Rotating before bounding: the XY model in a field on an open chain of three sites

Each site has a spin ½ with Pauli matrices X, Y, Z, and a string is a product of these. Enclose the lowest eigenvalue E₀ of
  (a) H = −3X₁X₂ − 3X₂X₃ − 2Y₁Y₂ − 2Y₂Y₃ − Z₁ − Z₂ − Z₃
  (b) H = −3X₁X₂ − X₂X₃ − 2Y₁Y₂ − 2Y₂Y₃ − 5Z₁ − 2Z₂ − 2Z₃
  (c) H = 3X₁X₂ + 3X₂X₃ + 2Y₁Y₂ + 2Y₂Y₃ − 2Z₁ − 2Z₂ − 2Z₃

Bounds, including intermediate ones, are rounded outwards (lower ones down, upper ones up). Percentages come from the rounded numbers as printed.

(a) A sum Σ aP of mutually anticommuting strings squares to Σ a², so it is at least −√(Σ a²). Splitting the terms into such groups,
  −Z₁ − 3X₁X₂ ≥ −√(1 + 9) = −√10
  −Z₂ − 2Y₁Y₂ − 3X₂X₃ ≥ −√(1 + 4 + 9) = −√14
  −Z₃ − 2Y₂Y₃ ≥ −√(1 + 4) = −√5
and E₀ ≥ −√5 − √10 − √14 ≥ −9.1401.

A unitary U = exp(iθG/2) keeps the spectrum but changes this bound, so G and θ can be chosen to improve it. A string P that anticommutes with G becomes U†PU = cP + i·sPG, where c = cos θ and s = sin θ. G = Y₁X₂ with c = 0.96, s = 0.28 sends
  −3X₁X₂ → −2.88X₁X₂ + 0.84Z₁, −2Y₁Y₂ → −1.92Y₁Y₂ − 0.56Z₂, −2Y₂Y₃ → −1.92Y₂Y₃ − 0.56Y₁Z₂Y₃, −Z₁ → −0.96Z₁ − 0.28X₁X₂, −Z₂ → −0.96Z₂ + 0.28Y₁Y₂
and gives H′ = −3.16X₁X₂ − 0.12Z₁ − 3X₂X₃ − 1.64Y₁Y₂ − 1.52Z₂ − 1.92Y₂Y₃ − 0.56Y₁Z₂Y₃ − Z₃.

Grouping again,
  −0.12Z₁ ≥ −0.12
  −3.16X₁X₂ − 1.52Z₂ − 1.92Y₂Y₃ ≥ −3.998
  −1.64Y₁Y₂ − 3X₂X₃ ≥ −3.42
  −Z₃ − 0.56Y₁Z₂Y₃ ≥ −1.147
so E₀ ≥ −8.685.

For an upper bound, use the original H and take the state (unnormalized, with Z = 1 on ↑):
  5|↑↑↓⟩ + 7|↑↓↑⟩ + 5|↓↑↑⟩ + |↓↓↓⟩ on sites 1, 2 and 3, with ⟨Z₁⟩ = ⟨Z₃⟩ = 12/25, ⟨Z₂⟩ = 0, ⟨X₁X₂⟩ = ⟨X₂X₃⟩ = 4/5, ⟨Y₁Y₂⟩ = ⟨Y₂Y₃⟩ = 3/5
This gives ⟨H⟩ = −3·(4/5) − 3·(4/5) − 2·(3/5) − 2·(3/5) − 12/25 − 12/25 = −8.16.

Hence −8.685 ≤ E₀ ≤ −8.16, a gap of 6.4% of the trial energy's depth below the spectrum's mean (at 0). Numerically (uncertified) E₀ ≈ −8.1612, so the lower bound has over 99% of the slack.

(b) Grouping the terms,
  −5Z₁ − 3X₁X₂ ≥ −√(25 + 9) = −√34
  −2Z₂ − 2Y₁Y₂ − X₂X₃ ≥ −√(4 + 4 + 1) = −3
  −2Z₃ − 2Y₂Y₃ ≥ −√(4 + 4) = −2√2
and E₀ ≥ −3 − 2√2 − √34 ≥ −11.6594.

G = X₁Y₂ with c = 0.96, s = 0.28 sends
  −3X₁X₂ → −2.88X₁X₂ + 0.84Z₂, −X₂X₃ → −0.96X₂X₃ + 0.28X₁Z₂X₃, −2Y₁Y₂ → −1.92Y₁Y₂ − 0.56Z₁, −5Z₁ → −4.8Z₁ + 1.4Y₁Y₂, −2Z₂ → −1.92Z₂ − 0.56X₁X₂
and gives H′ = −3.44X₁X₂ − 1.08Z₂ − 0.96X₂X₃ + 0.28X₁Z₂X₃ − 0.52Y₁Y₂ − 5.36Z₁ − 2Y₂Y₃ − 2Z₃.
G = X₂Y₃ with c = 0.6, s = 0.8 sends
  −1.08Z₂ → −0.648Z₂ + 0.864Y₂Y₃, −0.96X₂X₃ → −0.576X₂X₃ + 0.768Z₃, −0.52Y₁Y₂ → −0.312Y₁Y₂ − 0.416Y₁Z₂Y₃, −2Y₂Y₃ → −1.2Y₂Y₃ − 1.6Z₂, −2Z₃ → −1.2Z₃ − 1.6X₂X₃
and gives H″ = −3.44X₁X₂ − 2.248Z₂ − 0.336Y₂Y₃ − 2.176X₂X₃ − 0.432Z₃ + 0.28X₁Z₂X₃ − 0.312Y₁Y₂ − 0.416Y₁Z₂Y₃ − 5.36Z₁.

Grouping again,
  −5.36Z₁ − 3.44X₁X₂ + 0.28X₁Z₂X₃ ≥ −6.376
  −2.248Z₂ − 0.312Y₁Y₂ − 2.176X₂X₃ ≥ −3.145
  −0.432Z₃ − 0.416Y₁Z₂Y₃ − 0.336Y₂Y₃ ≥ −0.688
so E₀ ≥ −10.209.

For an upper bound, use the original H and take the state:
  3|↑↑↓⟩ + 4|↑↓↑⟩ + 2|↓↑↑⟩ on sites 1, 2 and 3, with ⟨Z₁⟩ = 21/29, ⟨Z₂⟩ = −3/29, ⟨Z₃⟩ = 11/29, ⟨X₁X₂⟩ = ⟨Y₁Y₂⟩ = 16/29, ⟨X₂X₃⟩ = ⟨Y₂Y₃⟩ = 24/29
This gives ⟨H⟩ = −3·(16/29) − 24/29 − 2·(16/29) − 2·(24/29) − 5·(21/29) − 2·(−3/29) − 2·(11/29) = −273/29 ≤ −9.4137.

Hence −10.209 ≤ E₀ ≤ −9.4137, a gap of 8.4% of the trial energy's depth below the spectrum's mean (at 0). Numerically E₀ ≈ −9.4304, so the lower bound has 98% of the slack.

(c) Grouping the terms,
  −2Z₁ + 3X₁X₂ ≥ −√(4 + 9) = −√13
  −2Z₂ + 2Y₁Y₂ + 3X₂X₃ ≥ −√(4 + 4 + 9) = −√17
  −2Z₃ + 2Y₂Y₃ ≥ −√(4 + 4) = −2√2
and E₀ ≥ −2√2 − √13 − √17 ≥ −10.5571.

G = Y₁X₂ with c = 0.6, s = 0.8 sends
  3X₁X₂ → 1.8X₁X₂ − 2.4Z₁, 2Y₁Y₂ → 1.2Y₁Y₂ + 1.6Z₂, 2Y₂Y₃ → 1.2Y₂Y₃ + 1.6Y₁Z₂Y₃, −2Z₁ → −1.2Z₁ − 1.6X₁X₂, −2Z₂ → −1.2Z₂ + 1.6Y₁Y₂
and gives H′ = 0.2X₁X₂ − 3.6Z₁ + 3X₂X₃ + 2.8Y₁Y₂ + 0.4Z₂ + 1.2Y₂Y₃ + 1.6Y₁Z₂Y₃ − 2Z₃.
G = Y₁Z₂X₃ with c = 0.6, s = −0.8 sends
  −3.6Z₁ → −2.16Z₁ + 2.88X₁Z₂X₃, 3X₂X₃ → 1.8X₂X₃ − 2.4Y₁Y₂, 2.8Y₁Y₂ → 1.68Y₁Y₂ + 2.24X₂X₃, 1.6Y₁Z₂Y₃ → 0.96Y₁Z₂Y₃ − 1.28Z₃, −2Z₃ → −1.2Z₃ − 1.6Y₁Z₂Y₃
and gives H″ = 0.2X₁X₂ − 2.16Z₁ + 2.88X₁Z₂X₃ + 4.04X₂X₃ − 0.72Y₁Y₂ + 0.4Z₂ + 1.2Y₂Y₃ − 0.64Y₁Z₂Y₃ − 2.48Z₃.

Grouping again,
  −2.16Z₁ − 0.72Y₁Y₂ − 0.64Y₁Z₂Y₃ ≥ −2.366
  0.2X₁X₂ + 0.4Z₂ + 1.2Y₂Y₃ ≥ −1.281
  4.04X₂X₃ + 2.88X₁Z₂X₃ − 2.48Z₃ ≥ −5.547
so E₀ ≥ −9.194.

For an upper bound, use the original H and take the state:
  5|↑↑↓⟩ − 7|↑↓↑⟩ + 5|↓↑↑⟩ − |↓↓↓⟩ on sites 1, 2 and 3, with ⟨Z₁⟩ = ⟨Z₃⟩ = 12/25, ⟨Z₂⟩ = 0, ⟨X₁X₂⟩ = ⟨X₂X₃⟩ = −4/5, ⟨Y₁Y₂⟩ = ⟨Y₂Y₃⟩ = −3/5
This gives ⟨H⟩ = 3·(−4/5) + 3·(−4/5) + 2·(−3/5) + 2·(−3/5) − 2·(12/25) − 2·(12/25) = −9.12.

Hence −9.194 ≤ E₀ ≤ −9.12, a gap of 0.81% of the trial energy's depth below the spectrum's mean (at 0). Numerically E₀ ≈ −9.1374, so the lower bound has 76% of the slack.